Finite-size gap criteria for a qutrit chain with a matrix-product ground state

On an infinite chain with the states |0⟩, |1⟩, |2⟩, Ω has amplitudes ⋯A(s₁)A(s₂)⋯, where
A(0) = [[0,0], [3,0]]
A(1) = [[2,0], [0,0]]
A(2) = [[0,2], [0,2]]
In H = Σhᵢ, each h projects 2 adjacent sites on the kernel of their density matrix in Ω. Bound the bulk gap Δ.

All bounds are rounded outwards (lower ones down, upper ones up). The percentage width comes from the printed bounds, as does the percentage after “at least”, which is rounded down.

The entries of A(s₁)A(s₂) give the 2-site states that occur in Ω:
(1,1): 4|11⟩ + 6|20⟩
(1,2): 4|12⟩ + 4|22⟩
(2,1): 6|01⟩ + 6|20⟩
(2,2): 6|02⟩ + 4|22⟩
They span 4 of 9 dimensions. Products of length 2 span all 2×2 matrices and 3 sites have exactly 4 zero-energy states. So on any longer stretch those differ only by their end indices, and Ω is the infinite chain's only one. The range of h is the orthogonal complement, spanned by these orthogonal vectors (squared norms in brackets):
φ₁ = |00⟩ (1)
φ₂ = |10⟩ (1)
φ₃ = |21⟩ (1)
φ₄ = 2|01⟩ + 3|11⟩ − 2|20⟩ (17)
φ₅ = 2|02⟩ + 3|12⟩ − 3|22⟩ (22)

H² is H plus anticommutators, and only those of overlapping terms can be negative. Projectors obey {h₁,h₂} ≥ −c(h₁ + h₂), where c² is the largest eigenvalue x < 1 of h₁h₂. Its distinct blocks with such an x above 0, with the inner products of the unnormalized vectors:
φ₁|1⟩, φ₂|1⟩, φ₃|1⟩, φ₄|1⟩, φ₅|0⟩ against |0⟩φ₄, |1⟩φ₄, |2⟩φ₄: [[2,0,0], [0,2,0], [0,0,3], [6,9,−4], [−4,−6,6]]; (17x − 4)(289x − 133)(x − 1) = 0; x = 133/289
φ₁|2⟩, φ₂|2⟩, φ₃|2⟩, φ₄|2⟩, φ₅|2⟩ against |0⟩φ₅, |1⟩φ₅, |2⟩φ₅: [[2,0,0], [0,2,0], [0,0,3], [6,9,−4], [−6,−9,9]]; (11x − 2)(374x − 133)(x − 1) = 0; x = 133/374
So c ≤ 0.679: H² ≥ (1 − 2c)H has coefficient −0.358 and fails.

Finite-size criteria. Let εₘ be the least nonzero level of m consecutive terms. Here ε₆ ≥ 0.2736, so for weights wⱼ the translates of (Σwⱼhⱼ)² sum to at least ε₆(Σwⱼ)²H/6, by Cauchy–Schwarz. That sum counts the products of terms n apart with weight qₙ = Σwⱼwⱼ₊ₙ. Compared with q₁H², it lacks only products of commuting terms, which are ≥ 0, and h² = h bounds its excess.
Knabe's flat weights: w = (1, 1, 1, 1, 1, 1), q = (6, 5, 4, 3, 2, 1), so 5H² + H ≥ (6²/6)·0.2736H, and Δ ≥ 0.128.
Gosset and Mozgunov's j(m + 1 − j): w = (3, 5, 6, 6, 5, 3), q = (140, 126, 96, 61, 30, 9), so 126H² + 14H ≥ (28²/6)·0.2736H, and Δ ≥ 0.172.

The transfer map E(X) = ΣA(s)XA(s)ᵀ is [[4,0,0,4], [0,0,0,4], [0,0,0,4], [9,0,0,4]] on X₁₁,X₁₂,X₂₁,X₂₂. From (x + 2)x²(x − 10) = 0 its top eigenvalue is λ = 10, with left eigenvector L = diag(3, 2) and right R = [[10,6], [6,15]]. The next in modulus is −2, so the correlation length is 0.621.

Upper bound. Superpose, with phases zˣ = e^(ikx), the states in which site x has B in place of A, where B(0) = e₁₁ − 4e₂₁, B(1) = 2e₂₁, B(2) = e₁₂ in matrix units eᵢⱼ. A term of H feels only the copies with B under it, and each φ contributes:
φ | N = ⟨φ|BA + zAB⟩ | tr(N†LNR)/‖φ‖²
φ₁ | 3ze₂₁ | 180
φ₂ | 2ze₁₁ | 120
φ₃ | 4ze₁₁ + 4ze₂₁ | 800
φ₄ | (−2+16z)e₁₁ + (−4+16z)e₂₁ | 13240/17 − (4480/17) cos k
φ₅ | (−2+6z)e₁₂ + (−4+6z)e₂₂ | 1680/11 − (1260/11) cos k
The sum 379900/187 − (70700/187) cos k, over λ²tr(LR) = 6000, is the energy per site: 751/1870 at k = π. Less their component −1/4 along Ω, copies 0,1,2,3 sites apart overlap by 35/48, −121/400, 121/2000, −0.0121, and the Fourier sum of all overlaps is the squared norm per site, 713/480. So Δ ≤ 0.271. The single mode Σₓe^(ikx)(Oₓ − ⟨O⟩)Ω with O = |2⟩⟨2| and k = π gives 76/187. Optimizing B on 1, 2, 3, 4, 5 sites (8, 24, 72, 216, 648 parameters, 3 s) gives Δ ≤ 0.2660, 0.259919, 0.259846, 0.259845, 0.259845 at k = π.

The lower bounds from each length follow. A semidefinite program also finds a γ for which H² − γH splits into positive m-term pieces and positive distant products, so Δ ≥ γ.
m | largest matrix | εₘ ≥ | Knabe | Gosset–Mozgunov | unknowns in the program | γ | seconds
2 | 9 | 0.3216 | none | none | 5 | 0.169 | 0.04
3 | 27 | 0.2992 | none | none | 71 | 0.2581 | 0.09
4 | 81 | 0.2855 | 0.0473 | 0.101 | 755 | 0.259814 | 0.7
5 | 243 | 0.2783 | 0.0978 | 0.148 | 7181 | 0.259842 | 70
6 | 729 | 0.2736 | 0.128 | 0.172 | – | not run | 1

So 0.259842 ≤ Δ ≤ 0.259845, a width of 0.0012% of the upper bound. The level ε₆ exceeds Δ by at least 5.2%.

Multiplying A(0) by t and rebuilding h gives these brackets, from γ on 4 terms and B on 4 sites:
t | correlation length | Δ
1/3 | 0.910 | 0.187 to 0.189
1/2 | 0.514 | 0.321 to 0.322
1 | 0.621 | 0.259 to 0.260
2 | 1.44 | 0.0560 to 0.0577
3 | 2.21 | 0.0134 to 0.0173